XY chain of five spins with a mode that stretches one bond and shortens another

With Pauli matrices X, Y, Z, and no cut-off on the quanta, whose energy is the unit,
H = h + a†a + gV(a + a†), g = 0.5,
h = 0.5(Z₁ + Z₂ + Z₃ + Z₄ + Z₅) − 0.5(X₁X₂ + Y₁Y₂ + X₂X₃ + Y₂Y₃ + X₃X₄ + Y₃Y₄ + X₄X₅ + Y₄Y₅),
V = X₁X₂ + Y₁Y₂ − X₄X₅ − Y₄Y₅.
Enclose the lowest energy E.

Bounds are rounded outwards (lower ones down, upper ones up). Gaps come from the printed numbers.

h has the lowest level −3.232. With |A|² = A†A, dropping |a + gV|² leaves h − 0.25V² ≥ −4.879, where
V² = 4 − 2(Z₁Z₂ + Z₄Z₅) − 2(X₁X₂X₄X₅ + X₁X₂Y₄Y₅ + Y₁Y₂X₄X₅ + Y₁Y₂Y₄Y₅).
The bound ignores the commutators
C = [h, V] = i(X₁Z₂Y₃ − Y₁Z₂X₃ + X₃Z₄Y₅ − Y₃Z₄X₅),
D = [V, C] = 2(X₂X₃ + Y₂Y₃ + X₃X₄ + Y₃Y₄),
C†C = 4 − 2(Z₁Z₃ + Z₃Z₅) − 2(X₁Z₂Z₄X₅ + Y₁Z₂Z₄Y₅).

Eigenstates have ⟨[H, Va]⟩ = ⟨(C − V)a − gV²⟩ = 0. Adding cg times this and its adjoint turns the square into |a + g(1 − c)V − gcC|², and leaves h − g²[(1 + c²)V² − c(1 − c)D + c²C†C]. Its lowest level, a lower bound on E for any c, is at least −4.866 at c = 0.02, −4.861 at 0.03, −4.855 at 0.05, −4.859 at 0.1 and −4.891 at 0.15 (near the best of eleven values tried, 10 ms in all). For c = 0.05 the operator is
h − 0.250625V² + 0.011875D − 0.000625C†C = −1.005 + 0.5(Z₁ + Z₂ + Z₃ + Z₄ + Z₅) − 0.5(X₁X₂ + Y₁Y₂ + X₄X₅ + Y₄Y₅) + 0.50125(Z₁Z₂ + Z₄Z₅) + 0.00125(Z₁Z₃ + Z₃Z₅) − 0.47625(X₂X₃ + Y₂Y₃ + X₃X₄ + Y₃Y₄) + 0.50125(X₁X₂X₄X₅ + X₁X₂Y₄Y₅ + Y₁Y₂X₄X₅ + Y₁Y₂Y₄Y₅) + 0.00125(X₁Z₂Z₄X₅ + Y₁Z₂Z₄Y₅).

The adiabatic bound works with the coordinate q = (a + a†)/2 instead. The zero-point energy of an oscillator of frequency κ gives a†a ≥ (1 − κ²)q² − (1 − κ)/2, and what is left can be minimized at each q. The lowest level of h + qV is concave in q, so it lies above its chords, and its slope is at most 4 in size. At q = 0, ±0.4, …, ±2.4 it is at least −3.233, −3.628, −4.412, −5.749, −7.227, −8.758, −10.313. With κ = 0.05 the worst piece is −1.103 − 3.8275q + 0.9975q² − 0.475, at q ≈ 1.919, so E ≥ −5.250. A finer and wider grid gives −5.247 at κ = 0.05, and a coherent state at q = 1.9 gives E ≤ −4.761.

Ritz gives −3.567 with 1 quantum, −3.726 with 2, −4.302 with 4, −4.738 with 8 and −4.7824294 with 16. From below, E ≥ x if every 32×32 pivot Fₙ = h + n − x − (n + 1)g²VFₙ₊₁⁻¹V is positive, where a completed square shows Fₙ ≥ n/2 for large n. With that and Ritz at 29 quanta, E is in [−4.7824355, −4.7824354] (80 ms). Relative to the shift from h's level (≈ 1.55) the gaps are 6.2% (square), 4.7% (commutator) and 30% (adiabatic).

uncertified means | h | V² | D | C†C
lowest level at c = 0 | −1.38 | 13.98 | 3.00 | 3.56
at c = 0.05 | −1.33 | 14.18 | 2.86 | 3.59
Ritz state, with ⟨a†a⟩ ≈ 3.6 | −1.11 | 14.90 | 2.22 | 3.99

As g varies, with the lower bounds on the left:
g | square | commutator (c) | adiabatic (κ) | E | coherent state
0.125 | −3.275 | −3.266 (0.25) | −3.287 (0.9) | [−3.256, −3.255] | −3.232
0.25 | −3.405 | −3.374 (0.25) | −3.448 (0.65) | [−3.334, −3.333] | −3.232
0.375 | −3.672 | −3.609 (0.15) | −3.761 (0.25) | [−3.491, −3.490] | −3.346
0.5 | −4.879 | −4.855 (0.05) | −5.247 (0.05) | [−4.783, −4.782] | −4.761
0.75 | −9.651 | −9.642 (0.03) | −10.110 (0.05) | [−9.616, −9.615] | −9.611
1 | −16.584 | −16.580 (0.02) | −17.063 (0) | [−16.564, −16.563] | −16.562